Stark shift of thionyl fluoride at 100 kV/cm

Treat thionyl fluoride (SMILES O=S(F)F) as a rigid rotor with principal axes a, b and c, ignoring nuclear spin. Its calculated dipole (B3LYP/def2-TZVPPD) is 0.44 D along the a axis and 1.62 D along the c axis. With no angular momentum about the field, a state is a function of the field's direction n = (x, y, z) in the frame (a, b, c). In GHz, with its rounded rotational constants, a coupling of 0.5034 per D·kV/cm and L = −i n×∇ on the unit sphere,

H = 8.364 L_x² + 8.217 L_y² + 4.844 L_z² − 22.2x − 81.6z.

Bound its lowest eigenvalue E, and how well 100 kV/cm orients the dipole. All claims are about this model, not about experiment.

Bounds, including derived ones and any figure marked "at least", are rounded outwards (lower ones down, upper ones up), and the field term's minimum is rounded down. Gaps and percentages come from the printed bounds.

The field term alone gives E ≥ −84.5660. To use the kinetic energy, take Barta's bound E ≥ min Hψ/ψ with ψ = exp(k·n). The linear part of this local energy is (13.061k_x − 22.2)x + (16.581k_z − 81.6)z, when k_y = 0, and the rest is −8.364(n×k)_x² − 8.217(n×k)_y² − 4.844(n×k)_z². Cancelling the linear part, with k ≈ (1.7, 0, 4.92), proves E ≥ −223, worse than before. The better choice k = (0.57, 0, 1.92) has

Hψ/ψ ≈ −14.755x − 49.764z − 30.291x² + 17.985xz − 32.407y² − 2.67z².

Add 32.98(x² + y² + z² − 1), which is zero, and complete the squares:

2.689(x + 3.344z − 2.744)² + 0.5731y² + 0.2349(z − 0.8869)² − 53.407.

Done in exact fractions, this gives E ≥ −53.41.

From above, k = (0.65, 0, 2.2) has |⟨n⟩| = coth 2|k| − 1/(2|k|) = 0.782248, with |k| = 2.29401, and energy (0.782248/2.29401)(6.5305·0.65² + 8.2905·2.2² − 22.2·0.65 − 81.6·2.2). Hence E ≤ −51.51.

For a convergent ladder, keep the spherical harmonics up to J, and within the rest replace the field term by its minimum, about −84.5660. That lowers H and leaves only shell J + 1 coupled; higher shells lie above 4.844(J + 2)(J + 3) − 84.5660. At J = 0 the coupled levels solve E = −22.2²/[3(−71.50 − E)] − 81.6²/[3(−67.98 − E)], the rest of shell 1 lies at −71.36, and the bound is the least of all these.

J | lower | Ritz (upper) | gap/|E| | time
0 | −94 | 0 | 182% | 5 ms
1 | −72 | −41 | 60% | 5 ms
2 | −53.6 | −50.2 | 6.6% | 6 ms
3 | −51.70 | −51.55 | 0.29% | 7 ms
4 | −51.6386 | −51.6347 | 0.0076% | 7 ms
5 | −51.637492 | −51.637437 | 0.00011% | 9 ms
6 | −51.637481 | −51.637480 | 1.9×10⁻⁶% | 10 ms

So the exponentials miss E by 3.4% from below and 0.25% from above, and the ladder passes them at J = 3 and J = 3. Second-order perturbation theory, −(22.2²/13.061 + 81.6²/16.581)/3 = −146.4, is too low by at least 94. Harmonic libration about the field, with quanta 37.06 and 37.28, gives half their sum less 84.5660, or −47.4, too high by at least 4.2. Taken alone, the dipole along a gives [−8.6989, −8.6988] and the dipole along c gives [−49.107, −49.106]; their sum is too low by at least 6.1.

E is concave in the field, and its slope against the relative field is −√(22.2² + 81.6²)⟨cos⟩, for the angle between dipole and field. At 99 and 101 kV/cm it is at least −50.979 and −52.29692, against at most −51.63748 midway. So (−50.979 + 51.63748)/0.01 ≤ √(22.2² + 81.6²)⟨cos⟩ ≤ (−51.63748 + 52.29692)/0.01, and for thionyl fluoride ⟨cos⟩ lies in [0.7786, 0.7798]. The last Ritz state has ⟨n⟩ = (0.224, 0, 0.747), uncertified, for a dipole along (0.263, 0, 0.965). The next eigenvalue of this H, 13.061 above E without a field, lies in [−17.34163, −17.34161] by the last row's matrices, which is 34.2958 to 34.2959 above it.

Gaps and ratios use the printed bounds unless stated. Intermediate decimals and uncertified values are each rounded from full precision. The comparisons with E use the table's best bounds, which are tighter than the worked exponentials'.